Bounding an observable with 2-RDM conditions: 6 electrons in 5 orbitals of fulminic acid with its N–C–H angle at 115°

Fulminic acid (CHNO, SMILES C#[N+][O-]), with its N–C–H angle set to 115°. It lies in the xy plane. Bond lengths in Å: C–N 1.15; N–O 1.18. We keep 6 electrons in 5 localized RHF/6-31G orbitals, and freeze the other 16. Filled in the mean field: 1 = πz(C–N), 2 = π(N–O), 3 = sp(C) − p(N). Empty: 4 = π*(C–N–O), 5 = πz*(C–N).

H = Σ h_pq E_pq + ½ Σ (pq|rs)(E_pq E_rs − δ_qr E_ps), where E_pq = a_p†a_q + b_p†b_q, and a and b annihilate up and down electrons. Our bounds are for this finite model, defined by these rounded integrals, with h_pq = h_qp, (pq|rs) = (qp|rs) = (rs|pq) and all others zero. All energies are in millihartree.
h11 = −2762, h22 = −2480, h33 = −2501, h44 = −2330, h55 = −2259, h15 = 205, h23 = 208, h24 = 164, h34 = −193
(11|11) = 561, (11|22) = 355, (11|33) = 451, (11|44) = 487, (11|55) = 517, (22|22) = 632, (22|33) = 294, (22|44) = 451, (22|55) = 353, (33|33) = 526, (33|44) = 464, (33|55) = 468, (44|44) = 540, (44|55) = 475, (55|55) = 525
(12|12) = 5, (13|13) = 23, (14|14) = 16, (15|15) = 147, (23|23) = 24, (24|24) = 120, (25|25) = 6, (34|34) = 126, (35|35) = 35, (45|45) = 19
(11|15) = −78, (11|23) = −39, (11|24) = −83, (11|34) = 47, (22|15) = −84, (22|23) = −5, (22|24) = 124, (22|34) = 93, (33|15) = 26, (33|23) = −2, (33|24) = −88, (33|34) = −56, (44|15) = −68, (44|23) = −29, (44|24) = −44, (44|34) = 50, (55|15) = −15, (55|23) = −17, (55|24) = −63, (55|34) = 4
(12|13) = −3, (12|14) = −8, (12|25) = −2, (12|35) = 6, (12|45) = 4, (13|14) = 2, (13|25) = 7, (13|35) = 13, (13|45) = −17, (14|25) = 4, (14|35) = −14, (14|45) = −5, (15|23) = 38, (15|24) = 9, (15|34) = −99, (23|24) = 28, (23|34) = −45, (24|34) = 6, (25|35) = 2, (25|45) = −6, (35|45) = −8

We want two-sided bounds on A = n4 + n5, the number of electrons excited into π*(C–N–O) and πz*(C–N), in the lowest singlet. Which conditions matter for it? The variational 2-RDM (two-electron reduced density matrix) lower bound, or bootstrap, is a semidefinite program. Its unknowns are the one- and two-body moments (expectation values), and it minimizes ⟨H⟩ under conditions that the true state meets. The moments that it finds, the minimizer, need not be those of any state. They can be taken real, and averaged over spin rotations and the changes of orbitals' signs that leave H unchanged. We start with the sum rules ⟨N⟩ = 6, ⟨E_pq N⟩ = 6⟨E_pq⟩ and ⟨S²⟩ = 0, and with ⟨O†O⟩ ≥ 0 for every O that removes two electrons (the P condition), adds two (Q) or moves one (G). To bound A, we minimize ⟨A⟩ or ⟨−A⟩ instead, with the ceiling ⟨H⟩ ≤ −9543.35, which is just above the energy of CI in the configurations 22200, 12111, 02202, 22020, 20220, 22110, 21120, 12201, 22002, 02022, 11121 and 12021. We build several such CI states with the help of the exact eigenvector, and pick one with a small error. At each step we try further conditions, going on to larger ones, up to a limit, if none gains much. We shortlist them by their results, and from that list keep the cheapest that narrows the range at least three quarters as much as the best. Tables also give the gain in the energy bound.

For orbital 1, say, α1 = a1†a1, β1 = b1†b1, α1′ = 1 − α1, n1 = E11, m1 = 2 − n1, S1 is its spin, and s1 and d1 project on single and double occupation. A configuration lists the number of electrons in each orbital. We compare with a trial state, here the lowest singlet eigenvector, at −9544.372. Its main configurations, with their weights rounded down, are 22200 93.1%, 12111 1.8%, 02202 1.4%, 22020 1.3%, 20220 0.93%, 22110 0.35%. Numbers are computed in floating point unless they are called proved. Proved bounds are rounded outwards. Unproved energies and gains can be off by 1 in their last digit, as we round them so that they add up. Working uses the printed numbers, an expectation value given without working uses the unrounded moments, and a 0 may be a small number rounded.

The trial state has ⟨A⟩ = 0.1338. Adding λA to H, made Hermitian, would change its energy by λ⟨A⟩ − ½χλ² to second order, with χ = 0.54 per hartree. So actual states with a small extra energy g can shift ⟨A⟩ by about √(2χg). P, Q and G bound the energy by −9548.236, which is g = 4.886 below the ceiling, and that suggests a range of ±0.0726. Diagonalizing H + λA for all λ shows that actual singlet states within that g shift it by −0.0621 and +0.0836 at most.

Step 1. The range is 0.0805 to 0.2368, a width of 0.1563. We always look at the end that is further from the trial state's value. Here that is the upper end, the minimizer of ⟨−A⟩. We show a few of the moments, rounded, in units of 10⁻⁴. We mostly pick ones that differ a lot from the trial state's, or that A or a test below depends on.
moment | meaning | trial state | minimizer
d4 | π*(C–N–O) doubly occupied | 276 | 500
n4 | electrons in π*(C–N–O) | 779 | 1334
n5 | electrons in πz*(C–N) | 559 | 1034
m3n4 | holes in orbital 3 times electrons in π*(C–N–O) | 882 | 1811
E43 | an electron from orbital 3 to π*(C–N–O) | 770 | 1108
E51n4 | an electron from πz(C–N) to πz*(C–N), times electrons in π*(C–N–O) | 181 | 406
E51E43 | electrons from πz(C–N) to πz*(C–N) and from orbital 3 to π*(C–N–O) | 2535 | 3126
Against the trial state, the minimizer changes the terms of H that move no electrons by +50.85. Among the others, it saves most on moving two electrons from πz(C–N) and orbital 3 to π*(C–N–O) and πz*(C–N) (−12.68), then a pair from orbital 3 to π*(C–N–O) (−10.91), then a pair from πz(C–N) to πz*(C–N) (−10.79).
With K = n4 + n5 electrons excited, ⟨K(K − 1)⟩/⟨K⟩ would be 1 for double excitations alone. It is 1.05 in the trial state and 1.43 in the minimizer, whose excitations come in larger bunches.

In the first two steps we search separately for broken equations ⟨[H, E_pq]⟩ = 0, and may reserve a numbered test for one of them, even if other kinds of test promise more. To find the other numbered tests, we scan thousands of simple inequalities at the minimizer, and pick a few that it breaks, favouring short ones with a large estimated gain.

(1) An eigenstate's energy doesn't change to first order when π*(C–N–O) is rotated into orbital 3, so ⟨[H, E34]⟩ = 0. We write out the commutator's largest terms, with the moments as plain numbers, and add the others last.
⟨[H, E34]⟩ = ⟨−658 E43 + 365 E51 − 106 E43² + 94 E51E43 + 53 m3n4 − 89 E42E43 + 94 E51E34 + …⟩ = −658(0.1108) + 365(0.0948) − 106(−0.3213) + 94(0.3126) + 53(0.1811) − 89(−0.0997) + 94(−0.0931) + (−45.73) ≈ −10.87, which is impossible.

(2) The spin of πz(C–N) can couple to π*(C–N–O) only while that holds one electron, and S1·S4 is −¾ in a singlet and ¼ in a triplet. So S1·S4 ≤ ¼ s4.
⟨¼ s4 − S1·S4⟩ = ¼(334) − 113 = −29.5, which is impossible. The trial state gives 16.2.

(3) X = α4 + β4 − α2′ − α3′ takes integer values, so X(X − 1) ≥ 0.
⟨½X(X − 1)⟩ = ⟨α2′ + α3′ + α2′α3′ − α2′α4 − α2′β4 − α3′α4 − α3′β4 + α4β4⟩ = 199 + 525 + 47 − 198 − 191 − 513 − 393 + 500 = −24, which is impossible. The trial state gives 18.7.

Erdahl's T1 condition is ⟨O†O + OO†⟩ ≥ 0 for any sum O of products of three annihilators. The three-body terms cancel. T2 is like T1, but for products of a creator followed by two annihilators. Three sets in braces give the orbitals for each of O's three factors. Doublet or quartet limits O to that spin. We can ask that a few orbitals have a positive reduced density matrix, with only the electron numbers and spins that the other orbitals can complete. Its higher moments are new unknowns, shared with any other condition on those orbitals. The Brillouin conditions are ⟨[H, E_pq]⟩ = 0, which holds in any eigenstate.
A condition's cost is its number of Lagrange multipliers: one for an equation or inequality, and r(r + 1)/2 for each spin block with r rows, which makes 1000 for P, Q and G.
To search for good orbitals for a type of condition, we estimate the gains of many choices for the end that we look at, solve with up to three of the most promising, and list the best for that end. Other candidates may just take the orbitals of a numbered test. In all we solve with 24 conditions, and list 10. From a long list like this one we also drop some at random, but never the best of all for that end.
condition | cost | energy gain | least ⟨A⟩ | greatest ⟨A⟩ | width
(2) alone | 1 | 0.008 | 0.0805 | 0.2363 | 0.1558
(1) alone | 1 | 0.000 | 0.0808 | 0.2361 | 0.1553
(3) alone | 1 | 0.021 | 0.0805 | 0.2363 | 0.1558
Brillouin conditions | 10 | 0.000 | 0.0815 | 0.2349 | 0.1534
density matrix of {1,4} | 15 | 0.008 | 0.0805 | 0.2363 | 0.1558
T2 on {1,5}†{4}{3,4} | 24 | 0.211 | 0.0809 | 0.2336 | 0.1527
(3) for every choice of orbitals | 30 | 0.021 | 0.0805 | 0.2363 | 0.1558
doublet T1 on {4}{1,5}{2,3,4} | 55 | 0.203 | 0.0808 | 0.2324 | 0.1516
T2 on {1,5}†{4}{2,3,4} | 65 | 0.274 | 0.0811 | 0.2322 | 0.1511
density matrix of {2,3,4} | 91 | 0.828 | 0.0845 | 0.2266 | 0.1421
The Brillouin conditions close 0% of the energy gap, and 2% of the range. We keep the density matrix of {2,3,4}.

Step 2. We look at the upper end, the minimizer of ⟨−A⟩.
moment | meaning | trial state | minimizer
d5 | πz*(C–N) doubly occupied | 171 | 309
m3 | holes in orbital 3 | 585 | 1031
n4 | electrons in π*(C–N–O) | 779 | 1300
n5 | electrons in πz*(C–N) | 559 | 966
E51E43 | electrons from πz(C–N) to πz*(C–N) and from orbital 3 to π*(C–N–O) | 2535 | 3050
⟨K(K − 1)⟩/⟨K⟩ is 1.28, against 1.05 in the trial state.

(4) W = 3 S1·S5 − 5 S3·S5 vanishes unless πz*(C–N) has an unpaired electron. If only orbital 1 has one too, W ≥ −9/4, and if only 3 has, W ≥ −5/4. If both have, W is −½ in the quartet and −3 or 4 in the doublets. So W ≥ −3 s5.
⟨3 s5 + 3 S1·S5 − 5 S3·S5⟩ = 3(347) + 3(−215) − 5(104) = −124, which is impossible. The trial state gives 20.8.

(5) The spin of πz*(C–N) can't pair fully with πz(C–N) and π*(C–N–O) at once. They have spin j ≤ 1, and its product with a spin ½ is at least −(j + 1)/2. So S5·(S1 + S4) ≥ −s5.
⟨s5 + S1·S5 + S4·S5⟩ = 347 + (−215) + (−154) = −22, which is impossible. The trial state gives 13.7.

Braces limit O to some orbitals.
We solve with 28 conditions, and list 10.
condition | cost | energy gain | least ⟨A⟩ | greatest ⟨A⟩ | width
(4) alone | 1 | 0.053 | 0.0846 | 0.2262 | 0.1416
Brillouin conditions | 10 | 0.000 | 0.0854 | 0.2249 | 0.1395
density matrix of {3,5} | 15 | 0.015 | 0.0845 | 0.2262 | 0.1417
quartet T2 on {3,4}†{1,5}{4,5} | 21 | 0.197 | 0.0852 | 0.2235 | 0.1383
(5) for every choice of orbitals | 30 | 0.036 | 0.0845 | 0.2263 | 0.1418
(4) for every choice of orbitals | 60 | 0.055 | 0.0847 | 0.2259 | 0.1412
T1 on {1,3,4,5} | 220 | 0.578 | 0.0872 | 0.2174 | 0.1302
quartet T2 on {1,2,3,4,5}†{1,4,5}{3,4,5} | 465 | 1.601 | 0.0923 | 0.1992 | 0.1069
density matrix of {1,3,4,5} | 475 | 2.211 | 0.0961 | 0.1874 | 0.0913
T1 on {1,3}{3,4,5}{1,2,4,5} | 480 | 0.707 | 0.0877 | 0.2138 | 0.1261
We keep the density matrix of {1,3,4,5}.

Step 3. We look at the upper end, the minimizer of ⟨−A⟩.
moment | meaning | trial state | minimizer
m3 | holes in orbital 3 | 585 | 836
n4 | electrons in π*(C–N–O) | 779 | 1108
n5 | electrons in πz*(C–N) | 559 | 766
E51² | a pair from πz(C–N) to πz*(C–N) | −2421 | −2806
E51E43 | electrons from πz(C–N) to πz*(C–N) and from orbital 3 to π*(C–N–O) | 2535 | 2817

T2′ extends T2 by letting each of its two squares add its own single annihilators, on any of the same orbitals, to O.
We solve with 27 conditions, and list 10.
condition | cost | energy gain | least ⟨A⟩ | greatest ⟨A⟩ | width
Brillouin conditions | 10 | 0.012 | 0.0970 | 0.1861 | 0.0891
T2 on {2}†{1,5}{2,3,4} | 99 | 0.047 | 0.0965 | 0.1868 | 0.0903
T1 on {1,2,4,5} | 220 | 0.003 | 0.0962 | 0.1874 | 0.0912
T2 on {2,3,4}†{1,5}{2,3} | 378 | 0.081 | 0.0968 | 0.1862 | 0.0894
density matrix of {2,3,4,5} | 475 | 0.314 | 0.0983 | 0.1807 | 0.0824
T2′ on {1,2,3} | 606 | 0.000 | 0.0961 | 0.1874 | 0.0913
all of T1 | 875 | 0.086 | 0.0967 | 0.1857 | 0.0890
quartet T2 | 1275 | 0.171 | 0.0975 | 0.1844 | 0.0869
T2′ on {1,2,3,4}†{4,5}{2,3,4,5} | 1921 | 0.266 | 0.0982 | 0.1826 | 0.0844
all of T2 | 9150 | 0.722 | 0.1020 | 0.1722 | 0.0702
We keep all of T2.

For comparison, we add whole conditions to P, Q and G in place of ours.
condition | cost | energy gap | width | width with the Brillouin conditions too
all of T1 | 875 | 1.662 | 0.1130 | 0.1106
all of T2′ | 10455 | 0.235 | 0.0748 | 0.0732

For the conditions that we kept, the Lagrange multipliers write A and −A as constants plus terms with nonnegative expectation values (sum-of-squares certificates, too long to print). Rounding them and the trial state, checking in exact arithmetic and rounding the result outwards proves 0.1020 ≤ ⟨A⟩ ≤ 0.1723.